Bazley's bounds for two particles on a 3-sphere, with Rydberg-dressed repulsion

Two spin-½ fermions on the surface of a 3-sphere in ℝ⁴ have H = −½(∇₁² + ∇₂²) + V, with V = 20/(1 + r⁶) along the chord r, for unit radius. E is the second level of symmetry ¹Fᵉ, whose states are functions of r times (ζ₁z₂ − ζ₂z₁)(ζ₁² − ζ₂²), with ζ = x + iy.

Bounds are rounded outwards (lower ones down, upper ones up). Gaps come from the printed numbers.

Write the state as f(r) times the free state with orbital momenta 1 and 3. On f, H = 9 + K + V, and means ⟨…⟩ have the weight r⁶(4 − r²)^(5/2) on [0, 2]. Here Krᵏ = ¼k(k + 12) rᵏ − k(k + 5) rᵏ⁻², so Kr² = −14 + 7r². ⟨Krᵏ⟩ = 0 gives ⟨r²⟩ = 2, ⟨r⁴⟩ = 9/2, ⟨r⁶⟩ = 11, ⟨r⁸⟩ = 143/5 and ⟨r¹⁰⟩ = 78.

K has eigenfunctions f₀ = 1 and f₁ = 1 − (1/2)r², at 0 and 7, and ⟨f₁²⟩ = ⟨1 − r² + (1/4)r⁴⟩ = 1 − 2 + 9/8 = 1/8. If P projects on the first n, Schwarz's inequality gives Bazley's V ≥ P(PV⁻¹P)⁻¹P. K plus this smaller operator is an n × n matrix with all other levels untouched, so its levels are lower bounds. V⁻¹ = (1 + r⁶)/20 needs
⟨f₀|1 + r⁶|f₀⟩ = ⟨1 + r⁶⟩ = 1 + 11 = 12
⟨f₀|1 + r⁶|f₁⟩ = ⟨1 − (1/2)r² + r⁶ − (1/2)r⁸⟩ = 1 − 1 + 11 − 143/10 = −33/10
⟨f₁|1 + r⁶|f₁⟩ = ⟨1 − r² + (1/4)r⁴ + r⁶ − r⁸ + (1/4)r¹⁰⟩ = 81/40.
Normalized, V⁻¹ ≈ [[0.6000, −0.4667], [−0.4667, 0.8100]], which is inverted before rounding.
For n = 2, inverting and adding K gives [[3.0201, 1.7401], [1.7401, 9.2371]], with second eigenvalue 6.1286 + √(3.1085² + 1.7401²) ≈ 9.691 < 16, so E − 9 ≥ 9.691.

Rayleigh–Ritz in the same functions gives upper bounds. Here are the bounds on E − 9, with gaps relative to V's shift of this level, about 4.72.
n | lower | upper | gap
2 | 9.691 | 13.964 | 91%
3 | 11.605 | 11.728 | 2.6%
4 | 11.673 | 11.727 | 1.1%
8 | 11.71459 | 11.71512 | 0.011%
16 | 11.715080881 | 11.715080963 | 1.7×10⁻⁶%
32 | 11.71508096150 | 11.71508096151 | 2.1×10⁻¹⁰%
Altogether 20.71508096150 ≤ E ≤ 20.71508096151.